How many s, p, d, f and g electrons does Lr¹⁹⁺ have?

The lawrencium ion Lr¹⁹⁺ has 84 electrons and a fixed nucleus, with H = Σᵢ(−½∇ᵢ² − 103/rᵢ) + W (continuum, nonrelativistic, atomic units), where W sums 1/rᵢⱼ over 3486 pairs. Let n count the electrons with orbital angular momentum l. Bound ⟨n⟩ in an exact ground state, of energy E.

Bounds are rounded outwards (lower ones down, upper ones up). The gap and percentages come from the printed numbers.

The Hartree–Fock determinant [Xe] 4f¹⁴ 5d¹⁰ 5f⁶ ⁷F gives E ≤ −33441. So for any number t, a lower bound L on H + tn gives, in the ground state, t⟨n⟩ ≥ L − E ≥ L + 33441. Smearing the 84 electrons to Gaussians of width s lowers their repulsion, and their difference from a screening charge (charges q shaped like exp(−r²/a²)) has a positive Coulomb energy. Dropping that square gives Onsager's inequality W ≥ Σᵢu(rᵢ) − D, with u(r) = maxₛ[Σq erf(r/√(a² + s²))/r − 1/(√(2π)s)] and D = ΣΣqq′/√(π(a² + a′²)). That leaves independent electrons, whose lowest levels we add up. At t = 0, (q, a) = (3.2, 0.019), (13.2, 0.066), (34, 0.2), (33.1, 0.52) gives D ≤ 11573.80 (the unrounded sum of self-energies near 215, 1053, 2306, 841 and cross terms near 694, 611, 230, 2405, 941, 2279). At a few radii, with one term for each Gaussian and the smeared electron's self-energy last, adding the terms as rounded:

r | best s | u(r) | screened charge 103 − ru
0.01 | 0.011 | 154 + 221 + 191 + 72 − 36 = 602 | 97.0
0.03 | 0.016 | 97 + 206 + 190 + 72 − 25 = 540 | 86.8
0.1 | 0.034 | 32.0 + 124.5 + 174.8 + 70.8 − 11.7 = 390.4 | 64.0
0.3 | 0.081 | 10.7 + 44.0 + 107.7 + 64.0 − 4.9 = 221.5 | 36.6
1 | 0.32 | 3.20 + 13.20 + 33.99 + 32.42 − 1.25 = 81.56 | 21.4

Lower bounds on the filled levels of −½∇² − 103/r + u are 1s² −4717.69, 2s² −856.23, 2p⁶ −833.99, 3s² −238.14, 3p⁶ −226.62, 3d¹⁰ −204.50, 4s² −75.92, 4p⁶ −70.26, 4d¹⁰ −59.48, 4f¹⁴ −44.44, 5s² −28.91, 5p⁶ −26.45, 5d¹⁰ −21.95, 5f⁶ −16.19, so E ≥ −22356.30 − 11573.80 ≥ −33931. That gap, 490 or 1.5% of the upper bound's size, gets divided by t, so t can't be small, while a large t distorts the atom.

The term tn shifts every level of one l by t, so t > 0 bounds the count from below and t < 0 from above. Each time the screening is refitted and the levels are refilled. An l that the determinant leaves empty is only lowered. The table has the best t of a round series, and, if that gives information, a smaller and a larger one.

l | t | L | count
s | 150 | −32883 | ≥ 3.7
s | 300 | −32132 | ≥ 4.3
s | 700 | −30532 | ≥ 4.1
s | −20 | −34209 | ≤ 38.4
s | −50 | −34976 | ≤ 30.7
s | −100 | −36772 | ≤ 33.4
p | 100 | −32313 | ≥ 11.2
p | 200 | −31113 | ≥ 11.6
p | 500 | −29127 | ≥ 8.6
p | −30 | −34928 | ≤ 49.6
p | −70 | −36671 | ≤ 46.2
p | −150 | −41482 | ≤ 53.7
d | 30 | −33269 | ≥ 5.7
d | 70 | −32642 | ≥ 11.4
d | 150 | −31842 | ≥ 10.6
d | −20 | −34635 | ≤ 59.7
d | −50 | −35948 | ≤ 50.2
d | −100 | −38720 | ≤ 52.8
f | 20 | −33635 | ≥ −9.7 (no information)
f | 50 | −33335 | ≥ 2.1
f | 100 | −33335 | ≥ 1.0
f | −30 | −34840 | ≤ 46.7
f | −70 | −36425 | ≤ 42.7
f | −150 | −40746 | ≤ 48.7
g | −20 | −34103 | ≤ 33.1
g | −50 | −34831 | ≤ 27.8
g | −100 | −36841 | ≤ 34.0

With the s levels lowered by 50, (q, a) = (4.3, 0.022), (16.7, 0.082), (41.5, 0.25), (18.4, 2.7) gives D ≤ 9698.70 and, per electron, the lower bounds 1s² −4796.93, 2s² −934.62, 2p⁶ −862.46, 3s² −314.96, 3p⁶ −253.43, 3d¹⁰ −231.53, 4s² −150.93, 5s² −99.78, 4p⁶ −95.31, 4d¹⁰ −84.70, 6s² −78.56, 4f¹⁴ −69.92, 7s² −67.68, 8s² −61.52, 9s² −57.86, 10s² −55.63, 11s² −54.23, 12s² −53.31, 13s² −52.66, 14s² −52.20, 15s² −51.84, 16s² −51.57, so H + tn ≥ −25276.94 − 9698.70 ≥ −34976. Compared with t = 0, the filling has 2 more in 6s, 2 more in 7s, 2 more in 8s, 2 more in 9s, 2 more in 10s, 2 more in 11s, 2 more in 12s, 2 more in 13s, 2 more in 14s, 2 more in 15s and 2 more in 16s, with 6 fewer in 5p, 10 fewer in 5d and 6 fewer in 5f. Hence the s count is ≤ (−34976 + 33441)/(−50) ≤ 30.7.

With the d levels raised by 70, (q, a) = (3.2, 0.019), (10.7, 0.063), (29.4, 0.17), (39.6, 0.56) gives D ≤ 10599.59 and, per electron, the lower bounds 1s² −4740.15, 2s² −876.29, 2p⁶ −854.67, 3s² −254.18, 3p⁶ −242.92, 3d¹⁰ −151.48, 4s² −87.73, 4p⁶ −82.19, 4f¹⁴ −57.20, 5s² −34.24, 5p⁶ −31.67, 5f¹⁴ −20.72, 6s² −16.55, 6p⁶ −15.43, 5g⁴ −14.20, so H + tn ≥ −22042.04 − 10599.59 ≥ −32642. Compared with t = 0, the filling has 8 more in 5f, 4 more in 5g, 2 more in 6s and 6 more in 6p, with 10 fewer in 4d and 10 fewer in 5d. Hence the d count is ≥ (−32642 + 33441)/70 ≥ 11.4.

With the f levels lowered by 70, (q, a) = (4.7, 0.023), (18.2, 0.091), (32, 0.24), (28.1, 0.87) gives D ≤ 10147.31 and, per electron, the lower bounds 1s² −4747.28, 2s² −882.70, 2p⁶ −861.01, 3s² −260.12, 3p⁶ −248.72, 3d¹⁰ −227.24, 4f¹⁴ −133.48, 5f¹⁴ −96.28, 4s² −94.04, 4p⁶ −88.49, 6f¹⁴ −82.97, 4d⁶ −78.08, so H + tn ≥ −26276.70 − 10147.31 ≥ −36425. Compared with t = 0, the filling has 8 more in 5f and 14 more in 6f, with 4 fewer in 4d, 2 fewer in 5s, 6 fewer in 5p and 10 fewer in 5d. Hence the f count is ≤ (−36425 + 33441)/(−70) ≤ 42.7.

Taking the best rows, and that each count lies between 0 and 84:

l | determinant | certified
s | 2 + 2 + 2 + 2 + 2 | 4.3 to 30.7
p | 6 + 6 + 6 + 6 | 11.6 to 46.2
d | 10 + 10 + 10 | 11.4 to 50.2
f | 14 + 6 | 2.1 to 42.7
g | 0 | 0.0 to 27.8

The lower bounds account for 29.4 of the 84 electrons, or 35%. The table shows a positive mean count for s, p, d and f, and leaves that open for g.